Random springs in a harmonic chain with third neighbours: the zero-point energy

Atoms of mass 1 on the infinite chain with third neighbours (short bonds join i to i + 1, and long bonds i to i + 3) have one displacement x each. A site has 2 short bonds and 2 long bonds. A bond costs ½K(x_i − x_j)², with K = 4 (short) and 1 (long), and each site has a tether 4x². Independently, with probability 1/4, each bond has its stiffness multiplied by 1/9.
Bound the quantum ground-state energy per atom, e, with ħ = 1.

Bounds and ranges, including those in percent, are rounded outwards (lower ends down, upper ends up). Gaps and other percentages come from the printed bounds.

Let ξ = 1 or 1/9 be the factor on a bond's stiffness, so that ξ_k = ⟨ξᵏ⟩ = 7/9, 61/81, 547/729, 4921/6561. With D the force-constant matrix in mass-weighted coordinates, e = ½ tr √D per atom. This is 2.091259 to 2.091260 if every ξ = 1, and 1.508273 to 1.508274 if every ξ = 1/9. It is jointly concave in the ξ's and, as a trace norm, jointly convex in their square roots. By Jensen's inequality, the uniform crystal with ξ = 7/9 gives e ≤ 1.9643, and that with ξ = 25/36 = ⟨√ξ⟩² gives e ≥ 1.9142. Raising one ξ lowers D^(−1/2), and with it the slope of e in any other, so e is also concave in the probability. Two pure domains thus give e ≥ 3/4 × 2.091259 + 1/4 × 1.508273 ≥ 1.9455.

At most μ₀ = 1 mode per atom can have ω > 0. The moments μ_k = tr Dᵏ per atom are sums over closed walks on the springs. Staying on one has the weight K(1/m_i + 1/m_j), and stepping to another at the same atom ±K/m (a tether is a spring with one end fixed). Using one bond j times brings a factor ξ_j:
μ₁ = 8 + 10ξ₁ = 142/9
μ₂ = 64 + 160ξ₁ + 68ξ₂ + 66ξ₁² = 22646/81
μ₃ = 512 + 1920ξ₁ + 1632ξ₂ + 1584ξ₁² + 520ξ₃ + 1260ξ₁ξ₂ + 240ξ₁³ = 3961180/729
μ₄ = 4096 + 20480ξ₁ + 26112ξ₂ + 25344ξ₁² + 16640ξ₃ + 40320ξ₁ξ₂ + 7680ξ₁³ + 4112ξ₄ + 12576ξ₁ξ₃ + 5778ξ₂² + 9348ξ₁²ξ₂ + 1024ξ₁⁴ ≈ 113070.9

Now 2e sums ω over the modes, and μ_k sums ω²ᵏ. By Hölder's inequality, e ≤ ½√(μ₀μ₁) ≤ 1.9861 and e ≥ ½√(μ₁³/μ₂) ≥ 1.8740. Polynomials that are nonnegative for ω ≥ 0 and have no odd power beyond ω, summed over the modes, do better:
(ω − 4)⁴(ω² + 16ω + 80) = ω⁶ − 80ω⁴ + 3840ω² − 16384ω + 20480 ≥ 0, so 32768e ≤ 20480μ₀ + 3840μ₁ − 80μ₂ + μ₃, or e ≤ 1.9573.
ω(ω − 4)²(ω − 5)²(101ω³ + 1818ω² + 11821ω + 29160) = 101ω⁸ − 8682ω⁶ + 291381ω⁴ − 5769200ω² + 11664000ω ≥ 0, so 23328000e ≥ 5769200μ₁ − 291381μ₂ + 8682μ₃ − 101μ₄, or e ≥ 1.9425.

Such polynomials with n double roots need the moments up to μ_2n, and the best roots are Gauss nodes. The moments are exact, from an expansion in the fluctuations of ξ with the listed number of terms.
n | μ_2n/μ_(2n−1) | terms | e ≥ | e ≤ | gap/upper bound | seconds from n − 1 to n
2 | 20.8 | 109 | 1.9490 | 1.9561 | 0.36% | 0.002
3 | 22.6 | 755 | 1.95466 | 1.95516 | 0.026% | 0.003
4 | 23.7 | 4820 | 1.955070 | 1.955113 | 0.0022% | 0.01
5 | 24.4 | 28848 | 1.955106 | 1.955110 | 0.00020% | 0.07
In all, 1.955106 ≤ e ≤ 1.955110.

The random mixture lies 0.493% to 0.494% above two pure domains. At other probabilities, with n = 6:
probability | μ₁ | μ₂ | e ≥ | e ≤ | excess over domains
0.1 | 154/9 | 325.85 | 2.037527 | 2.037528 | 0.224% to 0.225%
0.5 | 122/9 | 16822/81 | 1.812736 | 1.812737 | 0.720% to 0.721%
0.75 | 34/3 | 3842/27 | 1.663867 | 1.663868 | 0.595% to 0.596%
0.9 | 10 | 23894/225 | 1.571331 | 1.571332 | 0.303% to 0.304%